The C3–C4 π bond order in [OCHCHCHCHO]⁻ from energy bounds alone

C₄H₄O₂⁻ is the planar all-trans zigzag O–CH–CH–CH–CH–O, numbered 1 to 6 in that order. Its chain bonds lie in the yz plane at ±30° to +y, with the even atoms towards +z, and all its angles are 120°. Its bonds, and their symmetric copies, are O1–C2 = 1.26, C2–C3 = 1.42, C3–C4 = 1.42 and C–H = 1.09 Å. Ĥ is the Coulomb Hamiltonian of 7 π electrons (38 more are frozen) in 6 orbitals: π₁² π₂² π₃² π₄¹ of Hartree–Fock (ROHF) in cc-pVDZ, and the 2 virtual π combinations closest to the STO-3G space. Its rounded integrals define a finite-basis problem, not the continuum one. Energies are in mEh, with totals counted from E(ROHF) = −303.504 Eh. The spin-averaged Fock levels are π₁ −342 (21% each on O1 and O6), π₂ −319 (31% each on O1 and O6), π₃ −181 (33% each on C3 and C4), π₄ 103 (25% each on C3 and C4), π₅ 452 (32% each on C2 and C5) and π₆ 567 (24% each on C3 and C4). Percentages are uncertified weights of orbitals on atoms and, below, of vectors in excitations i → a of the ROHF determinant (only the largest are listed).

ψ is the lowest of 105 ²Bg states (in C₂h), and A is the C3–C4 π bond order, ½(u†v + v†u) summed over spin, for their atomic p_x orbitals u and v. Operators are projected on these states. Atomic orbitals are the valence STO-3G functions, projected on the active orbitals and Löwdin-orthogonalized. Enclose ⟨A⟩ in ψ from the concavity of the lowest energy of Ĥ + λA, using a sharp floor under the second level and these trial states, found anew at each λ in fixed orbitals: configuration interaction truncated by excitation rank. Bounds are rounded outwards. Widths are taken from the printed bounds; other table entries, intermediate steps and diagnostics use unrounded values.

As exceptions, the worked example's bounds on ⟨A⟩, its δ, each λ* and ratios quoted in the text come from the printed numbers. The Ritz bound U is rounded up, and Temple's L down.

Shell by shell, ROHF gives 2×0.1070 (π₁) − 2×0.0127 (π₂) + 2×0.3283 (π₃) − 0.2512 (π₄) ≈ 0.594. A's spectrum lies between A₋ = −1 and A₊ = 1. With ψ as a trial state, the lowest ²Bg level of Ĥ + λ(A − 0.59) obeys E₀(λ) ≤ E₀(0) + λ(⟨A⟩ − 0.59). So ⟨A⟩ is enclosed by a Ritz bound U ≥ E₀(0) and Temple's L = E − σ²/(β − E) ≤ E₀(±λ), where E and σ are a trial state's mean energy and spread. β is the second level (at λ = 0, 56% π₂ → π₄) rounded down, and is proved by an untimed Cholesky factorization after lifting the lowest state. λ is in mEh.

CISDT (86 functions) has U = −43.29. At λ = 100, L = −47.692 − 35.507²/(163 + 47.692) ≈ −53.68, so ⟨A⟩ ≥ 0.59 + (−53.68 + 43.29)/100 ≈ 0.48. At λ = −100, L = −46.224 − 32.911²/(191 + 46.224) ≈ −50.79, so ⟨A⟩ ≤ 0.59 + (−43.29 + 50.79)/100 ≈ 0.67.
λ | E | σ | β | L | ⟨A⟩
−500 | −111.97 | 31.8 | 146 | −115.90 | ≤ 0.74
−200 | −55.48 | 32.1 | 191 | −59.68 | ≤ 0.68
−100 | −46.22 | 32.9 | 191 | −50.79 | ≤ 0.67
−50 | −43.91 | 33.4 | 188 | −48.73 | ≤ 0.70
−20 | −43.33 | 33.8 | 185 | −48.33 | ≤ 0.85
0 | −43.30 | 34.0 | 182 | −48.44 | –
20 | −43.56 | 34.3 | 179 | −48.84 | ≥ 0.31
50 | −44.52 | 34.7 | 174 | −50.03 | ≥ 0.45
100 | −47.69 | 35.5 | 163 | −53.68 | ≥ 0.48
200 | −60.43 | 37.5 | 131 | −67.78 | ≥ 0.46
500 | −163.20 | 52.1 | −115 | −219.63 | ≥ 0.23

Summed over excited states, the uncertified curvature −E₀″(0) is χ = 2×0.263²/289 (59% π₄ → π₆) + 2×0.107²/387 (71% π₃ → π₅) + 2×0.0764²/503 (31% π₁ → π₅) + 2×0.112²/869 (17% π₁ π₄ → π₅ π₆) + … ≈ 0.000734. If the uncertainty δ = U − L(0) = 5.15 and χ stayed constant, ±λ would give a width of 2δ/λ + χλ, which is least, 0.17, at λ* = √(10.30/0.000734) ≈ 120. Of the actual 0.19, rounding aside, about 52% comes from the errors of L, 41% from curvature and the rest from the error of U. Upper bounds E cannot replace L: doing so at λ = ±1 would claim [0.58396, 0.58469], and miss the true 0.58366.

For each trial space, trying round λ in a range set by λ*, the excitation gap and A's spread, and with the width in units of 0.0104, the distance from ROHF's 0.5941 to the uncertified true 0.5837:
trial | dimension | ms each | δ | λ* | best λ tried | lower | upper | width
ROHF | 1 | <0.1 | 220 | 770 | 200, −500 | A₋ | A₊ | 190
CIS | 9 | 0.1 | 180 | 700 | 200, −500 | −0.7 | A₊ | 160
CISD | 44 | 0.1 | 9.8 | 160 | 100, −200 | 0.42 | 0.72 | 29
CISDT | 86 | 0.3 | 5.2 | 120 | ±100 | 0.48 | 0.67 | 18
CISDTQ | 104 | 0.3 | 0.0011 | 1.7 | ±2 | 0.5823 | 0.5850 | 0.26

From CISDT to CISDTQ, δ shrinks 4700-fold and the width 70-fold. The ROHF value, 0.59405, is first excluded by CISDTQ, and that proves that correlation in this space lowers ⟨A⟩ by 0.0090 to 0.0118. Of the uncertified shift, −0.0104, changes of occupation (chiefly π₁ −0.027, π₂ −0.036, π₃ −0.031, π₅ +0.046 and π₆ +0.033) supply −0.0210. The other 0.0106 is off-diagonal, A_pq times the density matrix, with its largest terms from π₄–π₆ (2×0.244×0.0264 ≈ 0.013), π₂–π₄ (2×0.0564×(−0.0747) ≈ −0.0084) and π₃–π₅ (2×0.146×0.0235 ≈ 0.0069).

Varying C2–C3, with new orbitals but λ kept near its best value above, CISDTQ gives:
C2–C3 | ROHF value | β − U | δ | λ | lower | upper
1.20 Å | 0.521 | 232 | 0.00012 | ±1 | 0.50667 | 0.50764
1.42 Å | 0.594 | 226 | 0.0011 | ±2 | 0.5823 | 0.5850
1.60 Å | 0.63 | 215 | 0.0040 | ±5 | 0.6171 | 0.6225
1.70 Å | 0.642 | 203 | 0.0057 | ±5 | 0.6282 | 0.6343

So ⟨A⟩ rises at each step from 1.20 Å to 1.70 Å.